Second-order bounds on the dipole moment μ_y of nitroxyl

Nitroxyl, HNO, lies in the yz plane, with z pointing from N to O and H on the +y side. It has N–H = 1.07 Å, N–O = 1.20 Å and ∠HNO = 109°. Ĥ is the Coulomb Hamiltonian of 12 electrons (4 more are frozen) in 9 orbitals: 3a′² 4a′² 5a′² 6a′² 1a″² 7a′² of Hartree–Fock (RHF) in cc-pVDZ, and the 3 virtual combinations closest to the STO-3G space. Its rounded integrals define a finite-basis problem, not the continuum one. Energies are in Eh, with totals counted from E(RHF) = −129.799 Eh. The Fock levels are 3a′ −1.532 (59% on O), 4a′ −0.982 (48% on N), 5a′ −0.738 (54% on O), 6a′ −0.659 (54% on O), 1a″ −0.591 (57% on O), 7a′ −0.417 (49% on O), 2a″ 0.162 (57% on N), 8a′ 0.499 (57% on H) and 9a′ 0.759 (54% on N). Percentages are uncertified weights of orbitals on atoms and, below, of vectors in excitations i → a of the RHF determinant (only the largest are listed).

ψ is the lowest of 1316 ¹A′ states (in Cs), and A is the dipole moment μ_y, Σqy over all charges q, about the centre of nuclear charge (in D). Operators are projected on these states. Enclose ⟨A⟩ in ψ with a width quadratic in the error of the trial states φ: configuration interaction truncated by excitation rank. A sharp floor under the second level may be used. Bounds are rounded outwards. Widths are taken from the printed bounds; other table entries, intermediate steps and diagnostics use unrounded values.

As exceptions, shares of the width and ratios quoted in the text come from the printed numbers. The bound s on the sine of φ's angle to ψ is rounded up.

The one-electron matrix of A has the rounded eigenvalues −5.15, −1.36, −1.29, 0.26, 0.3, 0.31 (×2), 1.96, 2.27, and the frozen electrons add 1.21. Filling the unrounded ones from either end with 6 pairs gives A₋ = −12.7 ≤ A ≤ A₊ = 12.1. The second ¹A′ level (88% 7a′² → 2a″²), rounded down, is β = 0.129. A verified Cholesky factorization of Ĥ − β plus a rank-one term proves that only ψ lies below it (this step needs the whole matrix, and is not timed below). Let E and a be the means in φ, r = (Ĥ − E)φ, σ = ‖r‖ and f = (A − a)φ. By Temple and Eckart, the sine of φ's angle to ψ is at most s = σ/√(σ² + (β − E)²).

For x ⊥ φ, subtracting [Ĥ, |x⟩⟨φ| − |φ⟩⟨x|] from A leaves ⟨A⟩ unchanged since ψ is an eigenstate (the hypervirial theorem). In φ, the mean becomes a′ = a − 2⟨r, x⟩ and the spread ρ = ‖f − Kx‖, where K is Ĥ − E projected off φ. Splitting ψ along and across φ then puts ⟨A⟩ between a′ ∓ 2sρ + s²(A∓ − a′ ∓ 2σ‖x‖), and solving Kx ≈ f removes the term linear in s.

CISDTQ has E = −0.1286 and σ = 0.02594, so s = 0.02594/√(0.02594² + 0.2576²) ≈ 0.101. It has a = 1.403, ‖f‖ = 3.124 and ⟨r, f⟩ = 0.000409. On f, K has mean 0.80392 and root mean square 0.83379, so the best multiple is x = (0.80392/0.83379²) f = 1.16 f, with ρ = 3.124×√(1 − (0.80392/0.83379)²) ≈ 0.829. With x minimizing ρ among m vectors f, Kf, …:
m | ms | ρ | ‖x‖ | a′ | 2sρ | lower | upper
0 | – | 3.12 | 0 | 1.403 | 0.626 | 0.6 | 2.2
1 | 4 | 0.829 | 3.61 | 1.402 | 0.166 | 1.09 | 1.68
2 | 10 | 0.543 | 3.92 | 1.401 | 0.109 | 1.14 | 1.62
4 | 18 | 0.232 | 4.22 | 1.402 | 0.0464 | 1.21 | 1.56
8 | 26 | 0.0335 | 4.34 | 1.402 | 0.00672 | 1.25 | 1.52
16 | 37 | 0.00201 | 4.35 | 1.402 | 0.000403 | 1.25 | 1.52
32 | 54 | 1.65×10⁻⁶ | 4.35 | 1.402 | 3.32×10⁻⁷ | 1.25 | 1.52

At m = 8 the bounds are 1.402 − 0.00672 − 0.0100×(14.10 + 0.23) and 1.402 + 0.00672 + 0.0100×(10.70 + 0.23). The two terms in ρ are then 5.0% of the width, against 78% at m = 0. The last x is 65% 7a′ → 8a′ and 22% 5a′ → 8a′, and its largest contributions to a′ − a are −0.00051 (5a′ 6a′² 1a″² → 2a″² 8a′ 9a′²), −0.00030 (5a′² 6a′ 1a″² → 2a″² 8a′ 9a′²) and −0.00026 (3a′ 5a′ 6a′ 1a″² → 2a″² 8a′ 9a′²).

Diagonalization gives 1.40, from which these errors are counted. Each row uses the first m within 15% of its best width, and the last column divides its width by 0.175, the distance from RHF's 1.577 to the uncertified true 1.402 (A₋ or A₊ marks a bound no better than that):
φ | dimension | σ | s | error of a | of the last a′ | width at m = 0 | m used | lower | upper | relative width
RHF | 1 | 0.501 | 0.969 | 0.18 | −0.021 | 25 | 0 | A₋ | A₊ | 140
CISD | 106 | 0.155 | 0.528 | 0.035 | 0.0017 | 14 | 4 | −3.3 | 5.1 | 48
CISDT | 396 | 0.137 | 0.479 | 0.014 | 0.0022 | 12 | 4 | −2.4 | 4.4 | 39
CISDTQ | 891 | 0.0259 | 0.101 | 0.0016 | 5.5×10⁻⁵ | 1.6 | 8 | 1.25 | 1.52 | 1.5
CISDTQ5 | 1216 | 0.0162 | 0.0627 | 2.9×10⁻⁵ | 2.0×10⁻⁵ | 0.89 | 8 | 1.34 | 1.45 | 0.63

For RHF the commutator gains less than 15%. From CISD to CISDTQ5, s falls 8.4-fold, the plain width 16-fold and the corrected one 76-fold. The RHF value, 1.577, is first excluded by CISDTQ, and CISDTQ5 proves that correlation in this space lowers ⟨A⟩ by 0.12 to 0.24 D. ⟨A⟩ is positive, as CISDTQ is the first to prove. Of the uncertified shift, −0.175, changes of occupation (chiefly 1a″ −0.086, 7a′ −0.021, 2a″ +0.097, 8a′ +0.035 and 9a′ +0.030) supply −0.093. The other −0.082 is off-diagonal, A_pq times the density matrix, with its largest term from 7a′–8a′ (2×1.64×(−0.0409) ≈ −0.13).

Changing ∠HNO from 109°, with new orbitals, CISDTQ5 gives:
∠HNO | RHF | range | s | m | ρ | a′ | lower | upper
90° | 1.55 | [−13.1, 12.3] | 0.067 | 8 | 0.029 | 1.38 | 1.30 | 1.43
120° | 1.57 | [−12.3, 11.7] | 0.066 | 8 | 0.028 | 1.39 | 1.32 | 1.45
140° | 1.43 | [−11.2, 10.5] | 0.083 | 8 | 0.039 | 1.29 | 1.19 | 1.36
160° | 0.99 | [−9.5, 8.9] | 0.12 | 8 | 0.046 | 0.96 | 0.80 | 1.08